The best shape of cluster for the Hubbard model with exchange on the kagome lattice at n = 1

Spin-½ electrons move on an infinite two-dimensional lattice with sites A, B and C in each cell. Each cell's bonds, with the far end's cell offset in brackets, are A–B, A–C, B–C, B–A(1,0), C–A(0,1), B–C(1,−1). Each site has four bonds.

  H = Σ_bonds [−t T_ij + J S_i·S_j] + Σ_sites U d_i,

with T_ij = Σ_σ (c†_iσ c_jσ + h.c.), n_i = n_i↑ + n_i↓, d_i = n_i↑ n_i↓ and S_i the spin at i. Here t = 1, J = 2 and U = 3. There is n = 1 electron per site, and e is the ground-state energy per site.

Which of these clusters of seven sites gives the highest lower bound on e? Sites are named by position, so B10 is site B of cell (1,0).
  (a) A01 C01 A02 B02 C10 A11 C11
  (b) A01 B01 B10 C10 A11 B11 A20
  (c) A00 B00 C00 A01 B01 C10 A11
  (d) A00 B00 C00 A01 B01 C01 A10
  (e) A01 B01 C01 A02 B02 C10 A11
  (f) A01 B01 C01 A10 C10 A11 C11
  (g) A01 B01 C01 A02 C10 A11 C11
  (h) A00 B00 C00 A01 B01 A10 C10
  (i) A01 B01 C01 A10 B10 C10 A11

Bounds are rounded outwards (lower ones down, upper ones up). Gaps come from the printed numbers.

Averaging a ground state over the lattice's symmetries keeps its energy and gives equivalent terms equal means. All sites are equivalent. So if a cluster operator h has the same total coefficient, for each type of term, as one cell of H − μ Σ n_i, then 3e − 3μ = ⟨h⟩, which is at least the lowest level λ of h over all sectors of particle number and Sᶻ. Each bound has its own best μ, and a cluster's means refer to a mixture of the lowest states of h with the right density. A cell has six bonds, so with the sites numbered as listed, equal weights are:
cluster | bonds | shape | weight of a bond | of a site
(a) | 12 23 34 47 56 67 | path | 1 | 3/7
(b) | 12 24 25 34 37 45 56 | triangle, four dangling sites | 6/7 | 3/7
(c) | 12 13 23 34 45 56 57 67 | two triangles | 3/4 | 3/7
(d) | 12 13 23 27 34 45 46 56 | two triangles, one dangling site | 3/4 | 3/7
(e) | 12 13 23 26 27 34 45 67 | two triangles, two dangling sites | 3/4 | 3/7
(f) | 12 13 23 25 26 45 56 67 | two triangles, two dangling sites | 3/4 | 3/7
(g) | 12 13 23 25 26 34 56 67 | two triangles, two dangling sites | 3/4 | 3/7
(h) | 12 13 23 26 34 45 57 67 | triangle, 6-ring | 3/4 | 3/7
(i) | 12 13 23 26 27 45 46 56 67 | three triangles | 2/3 | 3/7

Upper bounds come from trial states. Uncorrelated sites, filled at random so as to minimize just the on-site terms, have energy 0. A Hartree–Fock state with no appreciable local spins and about equal densities on all sites gives e ≤ −1.2587. Separate strips holding 8/9 of the bonds, in matrix-product states of bond dimension 120, give e ≤ −1.4595. A gap is the distance from a lower bound to −1.4595, relative to the energy 1.4595 gained over the uncorrelated sites.

Each bound is at its best μ. N lists the particle numbers in one optimal mixture, with uncertified probabilities.
cluster | equal weights | optimized weights | gap | N | seconds
(a) | −3.2049 | −3.0240 | 107% | 6 (0.09), 7 (0.82), 8 (0.09) | 1
(b) | −2.7455 | −2.0343 | 39% | 6 (0.094), 7 (0.812), 8 (0.094) | 4
(c) | −2.2916 | −2.0407 | 40% | 6 (0.144), 7 (0.713), 8 (0.143) | 2
(d) | −2.3423 | −2.0044 | 37% | 6 (0.116), 7 (0.768), 8 (0.116) | 2
(e) | −2.3105 | −1.9266 | 32% | 6 (0.09), 7 (0.82), 8 (0.09) | 3
(f) | −2.3600 | −1.9104 | 31% | 7 (0.997), others (0.003) | 2
(g) | −2.3770 | −1.9226 | 32% | 6 (0.014), 7 (0.972), 8 (0.014) | 3
(h) | −2.5072 | −2.0436 | 40% | 6 (0.10), 7 (0.80), 8 (0.10) | 2
(i) | −1.9975 | −1.8620 | 28% | 6 (0.114), 7 (0.772), 8 (0.114) | 2

Cluster (i) is best either way. Reweighting helps (b) most, by 0.7112.

The weights of (a), at μ = 1.5, round to
  h = −0.79(T_12 + T_56)/2 − 2.14(T_23 + T_67)/2 − 3.07(T_34 + T_47)/2 + 1.83(S_1·S_2 + S_5·S_6)/2 + 4.21(S_2·S_3 + S_6·S_7)/2 + 5.96(S_3·S_4 + S_4·S_7)/2 − 0.77(d_1 + d_5)/2 + 2.31(d_2 + d_6)/2 + 4.55(d_3 + d_7)/2 + 2.91 d_4 + 0.39(n_1 + n_5)/2 − 1.15(n_2 + n_6)/2 − 2.28(n_3 + n_7)/2 − 1.46 n_4.
With 0, 1, 2, … electrons the lowest levels are about 0.00, −3.66, −7.95, −10.01, −12.20, −13.09, −13.574, −13.572, −13.569, −13.08, −12.19, −10.00, −7.93, −3.65, 0.00. The proved minimum gives e ≥ [−13.5740 + 1.5 × 3]/3 ≥ −3.0247. A separate certificate, not shown, has less rounded coefficients, and its own minimum over all particle numbers gives −3.0240.

The weights of (f), at μ = 2.89, round to
  h = −1.9(T_12 + T_23)/2 − 0.43 T_13 − 2.45(T_25 + T_26)/2 − 0.38(T_45 + T_67)/2 − 0.84 T_56 + 4.31(S_1·S_2 + S_2·S_3)/2 + 1.3 S_1·S_3 + 4.58(S_2·S_5 + S_2·S_6)/2 + 0.29(S_4·S_5 + S_6·S_7)/2 + 1.52 S_5·S_6 + 1.3(d_1 + d_3)/2 + 3.82 d_2 + 0.18(d_4 + d_7)/2 + 3.7(d_5 + d_6)/2 − 1.9(n_1 + n_3)/2 − 3.37 n_2 − 0.04(n_4 + n_7)/2 − 3.36(n_5 + n_6)/2.
The levels are about 0.00, −5.05, −10.26, −12.13, −14.13, −14.27, −14.400, −14.404, −14.405, −14.34, −14.26, −13.64, −12.81, −10.49, −8.34. The proved minimum gives e ≥ [−14.4048 + 2.89 × 3]/3 = −1.9116. A separate certificate with less rounded coefficients gives −1.9104.

For (i), at μ = 2.85, h is the sum over rows of the coefficient times the average of the operators.
operators | equal share | mean at equal shares (uncertified) | optimized coefficient, rounded
T_ij, total −6:
  T_12, T_23, T_46, T_56 | 4/9 | 0.66 | −2.91
  T_13, T_45 | 2/9 | 1.14 | −0.62
  T_26 | 1/9 | 0.76 | −1.22
  T_27, T_67 | 2/9 | 0.90 | −1.25
d_i, total 9:
  d_1, d_3, d_4, d_5 | 4/7 | 0.13 | 2.26
  d_2, d_6 | 2/7 | 0.21 | 5.33
  d_7 | 1/7 | 0.13 | 1.41
S_i·S_j, total 12:
  S_1·S_2, S_2·S_3, S_4·S_6, S_5·S_6 | 4/9 | −0.07 | 6.08
  S_1·S_3, S_4·S_5 | 2/9 | −0.47 | 1.96
  S_2·S_6 | 1/9 | −0.05 | 1.98
  S_2·S_7, S_6·S_7 | 2/9 | −0.26 | 1.98
n_i, total −8.55:
  n_1, n_3, n_4, n_5 | 4/7 | 0.99 | −2.96
  n_2, n_6 | 2/7 | 1.02 | −4.52
  n_7 | 1/7 | 1.01 | −1.07
The levels are about 0.00, −4.09, −8.39, −10.15, −12.27, −13.37, −14.133, −14.136, −14.139, −14.05, −13.96, −13.14, −12.43, −10.14, −8.10. The proved minimum gives e ≥ [−14.1389 + 2.85 × 3]/3 ≥ −1.8630. A separate certificate with less rounded coefficients gives −1.8620. Equal weights let ⟨T_13⟩ exceed ⟨T_12⟩ by 0.48, and the optimum brings both to about 0.83.

The gap 0.4025 of (i) splits among the terms of H by the difference of their uncertified means:
term | coefficient per site | mean in the bound | in the best trial state | part of the gap
T_ij | −2 | 0.828 | 0.601 | 0.454
d_i | 3 | 0.142 | 0.113 | −0.087
S_i·S_j | 4 | −0.158 | −0.149 | 0.036

Two shapes can share H, each adding its own λ. Pairing (i) with (a), (b), (c), (d), (e), (f), (g) or (h) gains nothing at this precision.

Result: −1.8620 ≤ e ≤ −1.4595, a gap of 28%. The lower bound comes from the separate certificate for cluster (i). The best mean-field energy found, −1.2587, is too high by 0.2008 to 0.6033.

With U and J tripled, the optimized bounds become (a) −5.9484, (b) −3.3608, (c) −3.3778, (d) −3.3615, (e) −3.2932, (f) −3.2805, (g) −3.2900, (h) −3.3753 and (i) −3.1640, so the lead is unchanged.